6-state clock chain, with J₁ and J₂

An infinite chain has angles φ that are multiples of 60°. The energy is the sum over i of w = J₁·2cos(φᵢ − φᵢ₋₁) + J₂·2cos(φᵢ − φᵢ₋₂). Bound the least energy per site, E₀, over all sequences, for (J₁, J₂) = (3, 1), (1, 1) and (−1, 1).

Only the turns φᵢ − φᵢ₋₁ matter. Write each as a digit, in units of 60°. A sequence is a walk v → v′ on 6 states, the last symbol, and w(x) is the cost of appending x. For any function u, u(v′) − u(v) telescopes, so E₀ ≥ min [w + u(v′) − u(v)] over all steps. Any cycle's mean cost is an upper bound, and the best u reaches the minimum mean cycle.

For (3, 1), no step is cheaper than appending 3 to 0, so E₀ ≥ −6 − 2 = −8. Howard's policy iteration chooses one step p from each state, at first the cheapest. It keeps the best cycle, reroutes the states that miss it, and solves u(v) = w − (cycle mean) + u(v′) along p. The next round takes the steps of least w + u(v′). The table gives each round's p, after rerouting, and its u.

v | w(0) | w(1) | w(2) | w(3) | w(4) | w(5) | p₁ | u₁
0 | 8 | 4 | −4 | −8 | −4 | 4 | 3 | −4
1 | 7 | 2 | −5 | −7 | −2 | 5 | 3 | −3
2 | 5 | 1 | −4 | −5 | −1 | 4 | 3 | −1
3 | 4 | 2 | −2 | −4 | −2 | 2 | 3 | 0
4 | 5 | 4 | −1 | −5 | −4 | 1 | 3 | −1
5 | 7 | 5 | −2 | −7 | −5 | 2 | 3 | −3

Round 1: repeating (3) gives E₀ ≤ −4. Take u = u₁. Then no excess Δ = w + u(v′) − u(v) + 4 is negative:

v | u | Δ(0) | Δ(1) | Δ(2) | Δ(3) | Δ(4) | Δ(5)
0 | −4 | 12 | 9 | 3 | 0 | 3 | 9
1 | −3 | 10 | 6 | 1 | 0 | 4 | 9
2 | −1 | 6 | 3 | 0 | 0 | 3 | 6
3 | 0 | 4 | 3 | 1 | 0 | 1 | 3
4 | −1 | 6 | 6 | 3 | 0 | 0 | 3
5 | −3 | 10 | 9 | 4 | 0 | 1 | 6

Δ vanishes along 2 → 2, which repeats (2), so E₀ = −J₁ − J₂ = −4. The only other such cycles, (3) and (4), share no state with it or each other, so there is no residual entropy. Now vary J₁ alone. As E₀ is concave, certificates at the crossings and limits (not shown) prove the whole table.

a ground state | E₀ | range
(0) | 2 + 2J₁ | J₁ ≤ −3
(1) | J₁ − 1 | −3 ≤ J₁ ≤ −1
(03) | −2 | −1 ≤ J₁ ≤ 1
(2) | −1 − J₁ | 1 ≤ J₁ ≤ 3
(3) | 2 − 2J₁ | J₁ ≥ 3

For (1, 1), no step is cheaper than appending 3 to 0, so E₀ ≥ −2 − 2 = −4.

v | w(0) | w(1) | w(2) | w(3) | w(4) | w(5) | p₁ | u₁
0 | 4 | 2 | −2 | −4 | −2 | 2 | 3 | 0
1 | 3 | 0 | −3 | −3 | 0 | 3 | 3 | 1
2 | 1 | −1 | −2 | −1 | 1 | 2 | 1 | 2
3 | 0 | 0 | 0 | 0 | 0 | 0 | 0 | 2
4 | 1 | 2 | 1 | −1 | −2 | −1 | 5 | 2
5 | 3 | 3 | 0 | −3 | −3 | 0 | 3 | 1

Round 1: repeating (30) gives E₀ ≤ −2. Take u = u₁. Then no excess Δ = w + u(v′) − u(v) + 2 is negative:

v | u | Δ(0) | Δ(1) | Δ(2) | Δ(3) | Δ(4) | Δ(5)
0 | 0 | 6 | 5 | 2 | 0 | 2 | 5
1 | 1 | 4 | 2 | 0 | 0 | 3 | 5
2 | 2 | 1 | 0 | 0 | 1 | 3 | 3
3 | 2 | 0 | 1 | 2 | 2 | 2 | 1
4 | 2 | 1 | 3 | 3 | 1 | 0 | 0
5 | 1 | 4 | 5 | 3 | 0 | 0 | 2

Δ vanishes along 2 → 2, which repeats (2), so E₀ = −J₁ − J₂ = −2. Other cycles, such as (4), (03), (12) and (45), have no excess either. In all, 8 steps on 6 states lie on such cycles. The largest eigenvalue of their adjacency matrix is the root 1.6180 of x² − x − 1, whose logarithm, 0.481, is the residual entropy per site. Now vary J₁ alone.

a ground state | E₀ | range
(0) | 2 + 2J₁ | J₁ ≤ −3
(1) | J₁ − 1 | −3 ≤ J₁ ≤ −1
(03) | −2 | −1 ≤ J₁ ≤ 1
(2) | −1 − J₁ | 1 ≤ J₁ ≤ 3
(3) | 2 − 2J₁ | J₁ ≥ 3

For (−1, 1), no step is cheaper than appending 0 to 3, so E₀ ≥ −2 − 2 = −4.

v | w(0) | w(1) | w(2) | w(3) | w(4) | w(5) | p₁ | u₁ | p₂ | u₂
0 | 0 | 0 | 0 | 0 | 0 | 0 | 2 | 1 | 2 | 1
1 | −1 | −2 | −1 | 1 | 2 | 1 | 1 | 0 | 1 | 0
2 | −3 | −3 | 0 | 3 | 3 | 0 | 1 | −1 | 1 | −1
3 | −4 | −2 | 2 | 4 | 2 | −2 | 1 | 0 | 0 | −1
4 | −3 | 0 | 3 | 3 | 0 | −3 | 0 | 0 | 0 | 0
5 | −1 | 1 | 2 | 1 | −1 | −2 | 4 | 1 | 4 | 1

Gaps are relative to the full range of the energy per site, from the minimum to the maximum mean cycle, 6.
Round 1: repeating (1) gives E₀ ≤ −2. The worst step, 3 → 0, gives E₀ ≥ −4 + 1 = −3, a gap of 17%.
Round 2: repeating (1) gives E₀ ≤ −2. Take u = u₂. Then no excess Δ = w + u(v′) − u(v) + 2 is negative:

v | u | Δ(0) | Δ(1) | Δ(2) | Δ(3) | Δ(4) | Δ(5)
0 | 1 | 2 | 1 | 0 | 0 | 1 | 2
1 | 0 | 2 | 0 | 0 | 2 | 4 | 4
2 | −1 | 1 | 0 | 2 | 5 | 6 | 4
3 | −1 | 0 | 1 | 4 | 6 | 5 | 2
4 | 0 | 0 | 2 | 4 | 4 | 2 | 0
5 | 1 | 1 | 2 | 2 | 1 | 0 | 0

Δ vanishes along 1 → 1, which repeats (1), so E₀ = J₁ − J₂ = −2. Other cycles, such as (5), (03), (12) and (45), have no excess either. In all, 8 steps on 6 states lie on such cycles. The largest eigenvalue of their adjacency matrix is the root 1.6180 of x² − x − 1, whose logarithm, 0.481, is the residual entropy per site. Now vary J₁ alone.

a ground state | E₀ | range
(0) | 2 + 2J₁ | J₁ ≤ −3
(1) | J₁ − 1 | −3 ≤ J₁ ≤ −1
(03) | −2 | −1 ≤ J₁ ≤ 1
(2) | −1 − J₁ | 1 ≤ J₁ ≤ 3
(3) | 2 − 2J₁ | J₁ ≥ 3